Contact forces on a line: energy bounds for AAAAABB with masses 1 : 1

Particles on a continuous line, at zero total momentum, have H = Σpᵢ²/2mᵢ − Σgᵢⱼ δ(xᵢ − xⱼ), with ħ = 1, masses m_A = 1 and m_B = 1, and couplings g_AA = 1, g_AB = 3 and g_BB = 1. Like particles are bosons. Bound the bottom E of the spectrum of AAAAABB, and test its stability.

Bounds given as decimals are rounded outwards (lower ones down, upper ones up), and decimal values of ε down. Percentages come from the printed numbers.

Pairs. If the kinetic energy is shared out as Σaᵢⱼpᵢⱼ², with pᵢⱼ conjugate to xᵢ − xⱼ, each attractive pair contributes at least −g²/4a. With μ the reduced mass, the naive a = 1/(12μ) drops the pairs' overall motion, and Hall and Post's a = (mᵢ + mⱼ)/(2μΣm) does not. Their optimized version also mixes spectators' momenta into each pᵢⱼ (particles are numbered alphabetically). Percentages are gaps to the best upper bound, relative to its size.
The attractive pairs AA, AB and BB get a = (1/6, 1/6, 1/6) and E ≥ 10 × (−3/2) + 10 × (−27/2) − 3/2 = −303/2 (171%), or a = (2/7, 2/7, 2/7) and E ≥ 10 × (−7/8) + 10 × (−63/8) − 7/8 = −707/8 (58%). With p₁₂ = (p₁ − p₂)/2, p₁₆ = (p₁ − p₆)/2 − (7/66)(p₂ + p₃ + p₄ + p₅) − (1/22)p₇ and p₆₇ = (p₆ − p₇)/2, the shares can be a = (0.15180, 0.42232, 0.12742), rounded down, and E ≥ −71.71 (28%).

Orderings. Cut space into the orderings of the particles, and split each contact's g into shares y and y′ for the two orderings that meet there. In one ordering, give the particles numbers u that step up by y from left to right. Completing the squares |∂ᵢΨ + 2mᵢuᵢΨ|², with Σmu shifted to 0, absorbs those shares and leaves the energy ε = −2[Σmu² − (Σmu)²/Σm], so E ≥ min ε. One choice is y = g/2. Another is Barta's, 2mᵢuᵢ = −∂ᵢ ln ψ for ψ = exp(−Σκᵢⱼ|xᵢ − xⱼ|) with κ = μg, and then ε is ψ's local energy. Mirror images are counted together.
Here κ = 1/2 (AA), 3/2 (AB) and 1/2 (BB).
ordering | ε for y = g/2 | 2mu from ψ | its ε
AAAAABB | −188/7 | −5, −4, −3, −2, −1, 7, 8 | −84
AAAABAB | −418/7 | −5, −4, −3, −2, 4, 2, 8 | −69
AAAABBA | −276/7 | −5, −4, −3, −2, 4, 5, 5 | −60
AAABAAB | −432/7 | −5, −4, −3, 1, 1, 2, 8 | −60
AAABABA | −598/7 | −5, −4, −3, 1, 1, 5, 5 | −51
AAABBAA | −320/7 | −5, −4, −3, 1, 2, 4, 5 | −48
AABAAAB | −402/7 | −5, −4, −2, 0, 1, 2, 8 | −57
AABAABA | −552/7 | −5, −4, −2, 0, 1, 5, 5 | −48
AABABAA | −94 | −5, −4, −2, 0, 2, 4, 5 | −45
ABAAAAB | −328/7 | −5, −5, −1, 0, 1, 2, 8 | −60
ABAAABA | −66 | −5, −5, −1, 0, 1, 5, 5 | −51
BAAAAAB | −30 | −8, −2, −1, 0, 1, 2, 8 | −69
Halving is limited by AABABAA, where u = (0, 1/2, 2, 7/2, 5, 13/2, 7) and E ≥ −2[531/4 − (49/2)²/7] = −94 (68%). Barta's choice is limited by AAAAABB, and gives E ≥ −84 (50%).

Best shares. Maximizing min ε, with y + y′ ≥ g at each contact, is a convex problem, whose solution is rounded here. The last column compares its multipliers with the orderings' probabilities in the best one-term trial state, each rounded so that they add up to 1.
ordering | y | ε | probability
AAAAABB | 0.5, 0.5, 0.5, 0.5, 2.98, 0.5 | −56.38 | 0.068 / 0.054
AAAABAB | 0.5, 0.5, 0.5, 2.27, 0.02, 2.11 | −56.37 | 0.083 / 0.071
AAAABBA | 0.5, 0.5, 0.5, 2.51, 0.5, 0.89 | −56.37 | 0.099 / 0.097
AAABAAB | 0.5, 0.5, 1.62, 0.73, 0.5, 2.27 | −56.33 | 0.091 / 0.084
AAABABA | 0.5, 0.5, 1.8, 0.49, 1.55, 0.73 | −56.16 | 0.110 / 0.114
AAABBAA | 0.5, 0.5, 1.99, 0.5, 1.45, 0.5 | −56.43 | 0.113 / 0.122
AABAAAB | 0.5, 1.01, 1.38, 0.5, 0.5, 2.38 | −56.39 | 0.092 / 0.091
AABAABA | 0.5, 1.15, 1.2, 0.5, 1.72, 0.62 | −56.46 | 0.113 / 0.125
AABABAA | 0.5, 1.28, 1.01, 1.01, 1.28, 0.5 | −56.20 | 0.059 / 0.066
ABAAAAB | 0.42, 1.99, 0.5, 0.5, 0.5, 2.48 | −56.32 | 0.085 / 0.086
ABAAABA | 0.52, 1.85, 0.5, 0.5, 1.85, 0.52 | −56.04 | 0.054 / 0.059
BAAAAAB | 2.58, 0.5, 0.5, 0.5, 0.5, 2.58 | −56.27 | 0.033 / 0.031
So E ≥ −56.46, and with six decimals in y, E ≥ −56.33 (0.66%, 0.1 s).

Upper bounds. The state exp(−Σ c × gap between neighbours) is continuous if each rate c depends only on the two groups that the gap separates, and an ordering then has weight Π1/c, as does its mirror image.
Barta's ψ has c = 5 (A|AAAABB), 8 (B|AAAAAB), 9 (AA|AAABB), 10 (AB|AAAAB), 15 (BB|AAAAA), 12 (AAA|AABB), 11 (AAB|AAAB) and 14 (ABB|AAAA), and the weighted mean of its ε gives E ≤ −55.38. Rates (5.4, 7.4, 9.4, 10, 13, 12, 11, 13) give −55.75, and a sum of six such terms gives −55.96 (7.4 s).

Result. The same method bounds the fragments, whose energies are the break-up thresholds. For the whole cluster, −56.33 ≤ E ≤ −55.96. The thresholds obey E(AAAABB) ≥ −39.24, E(AAAAAB) ≥ −26.66, E(AAABB) + E(AA) ≥ −25.50 and E(AAAAB) + E(AB) ≥ −20.04, and the rest are no lower than the last, so AAAAABB is stable by at least 16.